Thermal correlation of the spin-½ XXZ model on the honeycomb lattice with two types of bond at T = 16

The infinite honeycomb lattice has sites A and B in each cell (x,y). With a bare letter meaning cell 0, the bonds of type 1 are the translates of A–B and A–B(−1,0); those of type 2 are the translates of A–B(0,−1). Each site has Pauli matrices X, Y, Z, and H is the sum of XᵢXⱼ + YᵢYⱼ + 2 ZᵢZⱼ over bonds of type 1 and 2 XᵢXⱼ + 2 YᵢYⱼ + 4 ZᵢZⱼ over bonds of type 2. Bound ⟨Z₁Z₂⟩, where spin 1 is on A and spin 2 is on B(0,−1), in any equilibrium state at temperature T = 16 that has all of H's symmetries.

Bounds are rounded outwards (lower ones down, upper ones up), unless marked "about". Gaps come from the printed numbers.

In equilibrium no local operator a can lower the free energy, which gives the energy–entropy balance ⟨a†[H,a]⟩/T ≥ ⟨a†a⟩ ln(⟨a†a⟩/⟨aa†⟩). The right side is convex, and so at least its tangent (1 + t)⟨a†a⟩ − c⟨aa†⟩ whenever c ≥ eᵗ.

Number the nearby sites 3 = B, 4 = B(−1,0), 5 = A(0,−1), 6 = A(1,−1). Then [H, X₁] = −2iZ₁Y₃ + 4iY₁Z₃ − 2iZ₁Y₄ + 4iY₁Z₄ − 4iZ₁Y₂ + 8iY₁Z₂ and [H, Z₁] = −2iY₁X₃ + 2iX₁Y₃ − 2iY₁X₄ + 2iX₁Y₄ − 4iY₁X₂ + 4iX₁Y₂, and so on. Symmetry, with complex conjugation, reduces the averages needed below to m₁ = ⟨Z₁Z₂⟩, m₂ = ⟨X₁X₂⟩, m₃ = ⟨X₁X₃⟩, m₄ = ⟨Z₁Z₃⟩, m₅ = ⟨X₂X₃⟩ and m₆ = ⟨Z₂Z₃⟩. Each inequality is scaled to whole numbers.

For a lower bound:
a = X₂ + X₁ + iY₁Z₂ + iZ₁Y₂ has ⟨a†a⟩ = 4 − 4m₁ + 8m₂, ⟨aa†⟩ = 4 + 4m₁ and ⟨a†[H,a]⟩ = 16 − 16m₁ + 32m₂ − 32m₃ − 32m₄ − 32m₅ + 32m₆, and with t = 1, c = 11/4 gives 2 + 9m₁ − 7m₂ − m₃ − m₄ − m₅ + m₆ ≥ 0.
a = X₂ − X₁ − iY₁Z₂ + iZ₁Y₂ has ⟨a†a⟩ = 4 − 4m₁ − 8m₂, ⟨aa†⟩ = 4 + 4m₁ and ⟨a†[H,a]⟩ = 48 − 48m₁ − 96m₂ − 32m₃ − 32m₄ + 32m₅ + 32m₆, and with t = 3/2, c = 9/2 gives 11 + 25m₁ + 14m₂ − 2m₃ − 2m₄ + 2m₅ + 2m₆ ≥ 0.
The positive operator (1 − Z₂Z₃)(1 + Z₁Z₃) gives 1 − m₁ + m₄ − m₆ ≥ 0.
Added with weights 2, 1, 3, these make 18 + 40m₁ − 4m₃ − m₄ + m₆ ≥ 0. As no m exceeds 1 in size, m₁ ≥ −3/5.

For an upper bound:
a = X₂ − X₁ + iY₁Z₂ − iZ₁Y₂ has ⟨a†a⟩ = 4 + 4m₁, ⟨aa†⟩ = 4 − 4m₁ − 8m₂ and ⟨a†[H,a]⟩ = −48 − 48m₁ − 32m₃ − 32m₄ − 32m₆, and with t = 1/8, c = 17/15 gives −89 − 361m₁ − 272m₂ − 60m₃ − 60m₄ − 60m₆ ≥ 0.
a = X₂ + X₁ − iY₁Z₂ − iZ₁Y₂ has ⟨a†a⟩ = 4 + 4m₁, ⟨aa†⟩ = 4 − 4m₁ + 8m₂ and ⟨a†[H,a]⟩ = −16 − 16m₁ − 32m₃ − 32m₄ − 32m₆, and with t = 1/2, c = 5/3 gives −1 − 41m₁ + 40m₂ − 6m₃ − 6m₄ − 6m₆ ≥ 0.
The positive operator (1 + Z₂Z₃)(1 + Z₁Z₃) gives 1 + m₁ + m₄ + m₆ ≥ 0.
Added with weights 3, 20, 294, these make 7 − 1609m₁ − 16m₂ − 300m₃ − 6m₄ − 6m₆ ≥ 0. As no m exceeds 1 in size, m₁ ≤ 335/1609, about 0.208.

Imposing this for every a on k connected sites, at 12 equally spaced t up to ±0.6875, with stationarity and positive density matrices on k + 1 sites, is a semidefinite program. Gaps are relative to the size of a 14-site cluster's uncertified −0.26.
k | shapes of k sites | unknown averages | m₁ ≥ | m₁ ≤ | gap | time
1 | 1 | 4 | −1.000 | 1.000 | 769% | 0.09 s
2 | 2 | 8 | −0.444 | −0.100 | 132% | 0.2 s
3 | 2 | 73 | −0.356 | −0.163 | 74% | 2 s

At k = 3, the range is [−1.000, 1.000] without the balance inequalities, [−0.998, −0.147] with only the negative t, [−0.356, −0.143] with only the positive t, and [−0.380, −0.161] with four t up to ±0.5625. Leaving out stationarity changes neither end by as much as 0.001. At other temperatures, with the t spaced to suit, it is [−0.068, −0.059] at T = 64, [−0.146, −0.109] at T = 32, [−0.852, −0.147] at T = 8 and [−1.000, −0.036] at T = 4.